Four electrons on a sphere

Four electrons move on a continuous sphere of radius R = 3 bohr. In units of R and ħ²/mR², and with angular momenta l, H = Σ½lᵢ² + ΣV over six pairs, with V = 3/r along the chord r. E is the lowest level of symmetry ³Sᵉ.

Bounds are rounded outwards (lower ones down, upper ones up). Gaps come from the printed numbers.

Shells l = 0, 1, 2, 3, … have energies 0, 1, 3, 6, … This symmetry first occurs in the configuration sp²d, and has 1, 1, 3, 4, 1, 2, 1, … multiplets at kinetic energies 5, 8, 10, 13, 14, 15, 16, … So r ≤ 2 gives E ≥ 5 + 6 × 1.5 = 14.

In Legendre polynomials 1/r = ΣPₖ and r = 4/3 − (4/5)P₁ − (4/21)P₂ − (4/45)P₃ − … By exchange symmetry and angular momentum J, that state and the first of some other symmetries have these numbers of pairs.
pair | J | ⟨1/r⟩ = ⟨P₀⟩ + ⟨P₁⟩ + … | ⟨r⟩ | ³Sᵉ | ⁵Pᵉ | ⁵Dᵉ | ⁵Fᵉ
sp, antisymmetric | 1 | 1 − 1/3 = 2/3 | 8/5 | 3/2 | 2 | 2 | 2
sp, symmetric | 1 | 1 + 1/3 = 4/3 | 16/15 | 1/2 | 0 | 0 | 0
sd, antisymmetric | 2 | 1 + 0 − 1/5 = 4/5 | 48/35 | 1 | 1 | 1 | 1
p², antisymmetric | 1 | 1 + 0 − 1/5 = 4/5 | 48/35 | 0 | 1 | 1 | 1
p², symmetric | 2 | 1 + 0 + 1/25 = 26/25 | 232/175 | 1 | 0 | 0 | 0
pd, antisymmetric | 1 | 1 − 1/15 + 1/5 − 9/35 = 92/105 | 48/35 | 3/2 | 1/2 | 9/10 | 0
pd, antisymmetric | 2 | 1 + 1/5 − 1/5 − 3/35 = 32/35 | 128/105 | 0 | 3/2 | 1/6 | 2/3
pd, antisymmetric | 3 | 1 − 2/5 + 2/35 − 3/245 = 158/245 | 1208/735 | 0 | 0 | 14/15 | 4/3
pd, symmetric | 1 | 1 + 1/15 + 1/5 + 9/35 = 32/21 | 128/105 | 1/2 | 0 | 0 | 0
For ³Sᵉ, first order is 5 + 3 × (1.0000 + 0.6667 + 0.8000 + 1.0400 + 1.3143 + 0.7619), so E ≤ 21.749. Bazley's V ≥ Π(ΠV⁻¹Π)⁻¹Π, with Π projecting on this configuration, puts 1/⟨r⟩ for ⟨1/r⟩, giving 5 + 3 × (0.9375 + 0.4688 + 0.7292 + 0.7543 + 1.0938 + 0.4102) ≈ 18.181, but the untouched levels start at 8, so only that much is proved.

Projecting V + c on all products under a kinetic cut leaves the others above cut − 6c. For example 1/(V + 0.8) ≈ 0.319 − 0.153P₁ − 0.0551P₂ − 0.0278P₃ − … Against Rayleigh–Ritz there, relative to the Coulomb shift 14.9:
cut | multiplets | c | lower | upper | gap | time
10 | 2 | 0 | 10.000 | 21.080 | 74% | 60 ms
13 | 5 | 0 | 13.000 | 20.130 | 48% | 0.15 s
19 | 18 | 0 | 19.000 | 19.952 | 6.4% | 0.55 s
25 | 37 | 0.8 | 19.740 | 19.901 | 1.1% | 2.1 s
At the last cut c = 0 would give 19.725. Altogether 19.740 ≤ E ≤ 19.901. In the trial state's main configurations, the projected (and trial) state has weight 0.823 (0.784) in sp²d, 0.091 (0.099) in p²d², 0.074 (0.098) in spdf, 0.003 (0.004) in sdf² and 0.002 (0.004) in spfg, and its pairs average P₁ ≈ −0.158 (−0.163), P₂ ≈ 0.002 (−0.005) and P₃ ≈ −0.048 (−0.050).

The same method encloses those other symmetries' lowest levels.
symmetry | first in | first order | lowest level | against E
⁵Pᵉ | sp²d | 5 + 3 × (1.3333 + 0.8000 + 0.8000 + 0.4381 + 1.3714) ≈ 19.228 | [18.639, 18.665] | 1.075 to 1.262 below
⁵Dᵉ | sp²d | 5 + 3 × (1.3333 + 0.8000 + 0.8000 + 0.7886 + 0.1524 + 0.6019) ≈ 18.429 | [18.076, 18.098] | 1.642 to 1.825 below
⁵Fᵉ | sp²d | 5 + 3 × (1.3333 + 0.8000 + 0.8000 + 0.6095 + 0.8599) ≈ 18.208 | [17.851, 17.867] | 1.873 to 2.050 below